Exactly solvable pieces for the spin-1/2 Heisenberg model on a partly bond-decorated maple-leaf lattice, J = (1, 1/2, 1)

Spins 1/2 sit on the infinite maple-leaf lattice with an extra site on each bond of one kind. Its 2D cell has nine sites (A1 to A6, B1 to B3), and B2(−1,0) is B2 shifted by (−1,0) cells. Each cell's 18 bonds form three symmetry classes:
class 1, J₁ = 1: A1–A2, A1–A5, A2–A5, A3–A4, A3–A6, A4–A6 (original bonds, making triangles)
class 2, J₂ = 1/2: A1–B3, A2–B2, A3–B1, A4–B2(−1,0), A5–B1, A6–B3(0,1) (making three-site paths)
class 3, J₃ = 1: A1–A3(0,−1), A1–A4(1,0), A2–A3, A2–A6(1,0), A4–A5, A5–A6(0,−1) (original bonds, making hexagons)
H = Σ J Sᵢ·Sⱼ counts each bond once, with ħ = 1. Bound the ground-state energy per site, e.

Decimal bounds are rounded outwards (lower ones down, upper ones up). Gaps and percentages come from the printed numbers.

Let cₖ be the mean of ⟨S·S⟩ over class k. The classes have 2/3, 2/3 and 2/3 bonds per site, so e = (2/3)c₁ + (1/3)c₂ + (2/3)c₃. An operator inequality on a small piece, averaged over its symmetry copies, constrains c₁, c₂ and c₃ in any state. Minimizing e under such constraints gives a lower bound. A piece's sites are numbered as listed, and a sum of spins shares its letter with its quantum number.

Single bonds allow −3/4 ≤ c₁, c₂, c₃ ≤ 1/4, so e ≥ −5/4, with the optimum c = (−3/4, −3/4, −3/4).

Stars.
(a) On the five-arm star {A1, A2, A5, B3, A3(0,−1), A4(1,0)}, K = S₂+…+S₆ and T = S₁+K give S₁·K = (1/2)T(T+1) − (1/2)K(K+1) − 3/8, with minimum −7/4 at (K, T) = (5/2, 2) (next −5/4 at (3/2, 1), then −3/4 at (1/2, 0)). Its bonds 1–2, 1–3 (class 1), 1–4 (class 2) and 1–5, 1–6 (class 3) give 2c₁ + c₂ + 2c₃ ≥ −7/4, which the last optimum's −15/4 violates.
By (a), e = (1/3)(2c₁ + c₂ + 2c₃) ≥ −7/12, now at c = (−1/4, −1/2, −3/8).

Simplices.
(b) On the triangle {A1, A2, A5}, T = S₁+S₂+S₃ gives S₁·S₂ + S₁·S₃ + S₂·S₃ = (1/2)T(T+1) − 9/8, with minimum −3/4 at T = 1/2 (next 3/4 at 3/2). Its three bonds of class 1 give 3c₁ ≥ −3/4, which the last optimum's −3/4 just meets.
They gain nothing, as c = (−1/4, −1/2, −3/8) still satisfies the one inequality kept for these pieces.

Complete multipartite pieces.
(c) On the square {A1, A6(1,0), A2, A4(1,0)} (opposite corners first), K = S₁+S₂, L = S₃+S₄ and T = K+L give K·L = (1/2)T(T+1) − (1/2)L(L+1) − (1/2)K(K+1), with minimum −2 at (K, L, T) = (1, 1, 0) (next −1 at (1, 1, 1)). Its bonds 1–3, 2–4 (class 1) and 1–4, 2–3 (class 3) give 2c₁ + 2c₃ ≥ −2, which the last optimum's −5/4 satisfies.
They gain nothing, as c = (−1/4, −1/2, −3/8) still satisfies all 3 inequalities kept for these pieces. The others are c₁ + 2c₂ + c₃ ≥ −2, from equal weights on the square {A1, B2, A2, A4(1,0)} (opposite corners first); and 2c₁ + 2c₂ + 2c₃ ≥ −5/2, from equal weights on the complete bipartite graph of 2 + 3 sites {A1, A6(0,−1), A5, B3, A3(0,−1)}.

Pieces with weighted inner bonds.
(d) On the 6-site piece {A1, B3, A3(0,−1), A4(1,0), A2, A5}, K = S₅+S₆, L = S₂+S₃+S₄+K and T = S₁+L give 2S₁·L + S₅·S₆ = T(T+1) − L(L+1) + (1/2)K(K+1) − 3/2, with minimum −13/4 at (K, L, T) = (0, 3/2, 1) and (1, 5/2, 2) (next −9/4 at (0, 1/2, 0) and (1, 3/2, 1)). Its bonds 1–5, 1–6, 5–6 (class 1), 1–2 (class 2) and 1–3, 1–4 (class 3), counted with their weights, give 5c₁ + 2c₂ + 4c₃ ≥ −13/4, which the last optimum's −15/4 violates.
The new optimum also rests on a piece of an earlier kind.
(e) On the three-arm star {A1, B3, A3(0,−1), A4(1,0)}, K = S₂+S₃+S₄ and T = S₁+K give S₁·K = (1/2)T(T+1) − (1/2)K(K+1) − 3/8, with minimum −5/4 at (K, T) = (3/2, 1) (next −3/4 at (1/2, 0), then 1/4 at (1/2, 1)). Its bonds 1–2 (class 2) and 1–3, 1–4 (class 3) give c₂ + 2c₃ ≥ −5/4, which the last optimum's −5/4 just meets.
By (e) and (d), e = (1/15)(c₂ + 2c₃) + (2/15)(5c₁ + 2c₂ + 4c₃) ≥ −1/12 − 13/30 = −31/60, now at c = (−3/20, −1/2, −3/8).

Trial states give upper bounds.
Point the spins in a plane, with A1 at 0°, A2 at 120°, A3 at 295°, A4 at 55°, A5 at 240°, A6 at 175°, B1 at 85°, B2 at 325°, B3 at 205°, and turn them by 120° and 120° per cell along the two axes. Then c₁ = (1/4)cos 120°, c₂ = (1/8)cos 150° + (1/8)cos 155° and c₃ = (1/4)cos 175°, so e ≤ −0.3232.
Put A3, A5 and B3 down and A1, A2, A4, A6, B1 and B2 up, reversing with each step along the first axis. Then 4 of 6, 5 of 6 and 6 of 6 bonds are antiparallel, so c = (−1/12, −1/6, −1/4) and e ≤ −5/18 < −0.2777.
On each antiparallel bond, with i up and j down, now apply exp(−2iθ SˣᵢSʸⱼ), and write s = sin θ, u = cos θ. These gates commute, and a partner of spin S shortens a site's mean spin by u^(2S). Summing 2S over a site's partners gives m = 4 (A1, A4, A6), 3 (A2), 5 (A3, A5), 2 (B1, B3) and 1 (B2). With g = uᵐ⁻¹, a gated bond's ⟨S·S⟩ is multiplied by gᵢgⱼ + s(gᵢ + gⱼ), and any other's by u^(2S) for each partner that its ends don't share:
  c₁ = (1/24)u⁵ − (1/8)u⁷ − (1/24)su² − (1/8)su³ − (1/6)su⁴
  c₂ = −(1/24)u³ − (1/24)u⁴ − (1/12)u⁵ − (1/24)s − (1/6)su − (1/8)su³ − (1/12)su⁴
  c₃ = −(1/24)u⁵ − (1/12)u⁶ − (1/8)u⁷ − (1/12)su² − (1/4)su³ − (1/6)su⁴
At s = 0.3, c ≈ (−0.1423, −0.2500, −0.3148) and e ≤ −0.3880.
Or isolate the two-arm star {B3, A1, A6(0,−1)} and the square {A2, A4, A3, A5}, repeated in every cell, and leave the other two spins unpolarized. Rotation-averaged ground states make all other bonds vanish. On {B3, A1, A6(0,−1)}, K = S₂+S₃ and T = S₁+K give (1/2)S₁·K = (1/4)T(T+1) − (1/4)K(K+1) − 3/16, with minimum −1/2 at (K, T) = (1, 1/2). On {A2, A4, A3, A5}, the levels are those of (c). So e ≤ (−1/2 − 2)/9 = −5/18 < −0.2777.

Each row keeps the pieces above it, except in the last column. Gaps run from the exact fractions above to the −0.3880 of the gated state, relative to its magnitude.
pieces added | inequalities kept for these pieces (the strongest for each left side) | e ≥ | gap | e ≥ from these and single bonds
single bonds | 6 | −1.2500 | 222% | −1.2500
stars | 14 | −0.5834 | 50% | −0.5834
simplices | 1 | −0.5834 | 50% | −0.9167
complete multipartite pieces | 3 | −0.5834 | 50% | −0.7500
pieces with weighted inner bonds | 11 | −0.5167 | 33% | −0.5834
The last column also rests on:
  for simplices, e = (1/3)c₂ + (2/3)c₃ + (2/9)(3c₁) ≥ −1/4 − 1/2 − 1/6 = −11/12
  for complete multipartite pieces, e = (1/6)(2c₁ + 2c₃) + (1/6)(2c₁ + 2c₂ + 2c₃) ≥ −1/3 − 5/12 = −3/4
  for pieces with weighted inner bonds, e = (1/15)c₂ + (2/15)c₃ + (2/15)(5c₁ + 2c₂ + 4c₃) ≥ −1/20 − 1/10 − 13/30 = −7/12
Of the inequalities kept in all rows together, 22 aren't printed above, as no bound in the table needs them.

So −0.5167 ≤ e ≤ −0.3880. The gated state leaves slack 0.3704 in (e) and 0.7793 in (d). Multiplied by 1/15 and 2/15, that is 19% and 81% of the gap of 0.1287. With e ≤ −0.3880, single bonds and the lettered inequalities force −0.250 ≤ c₁ ≤ 0.043; c₃ ≤ 0.043.

Varying J₂ alone also uses:
  2c₃ ≥ −1, from equal weights on the two-arm star {A1, A3(0,−1), A4(1,0)}
  2c₂ ≥ −1, from equal weights on the two-arm star {B1, A3, A5}
  5c₁ + 4c₃ ≥ −11/4, from weights 2 (1–2, 1–3, 1–4, 1–5) and 1 (4–5) on the 5-site piece {A1, A3(0,−1), A4(1,0), A2, A5}
The bound is then a broken line:
J₂ | optimal c | e ≥
0 to 1/2 | (−3/20, −1/4, −1/2) | −13/30 − (1/6)J₂
1/2 to 2 | (−3/20, −1/2, −3/8) | −7/20 − (1/3)J₂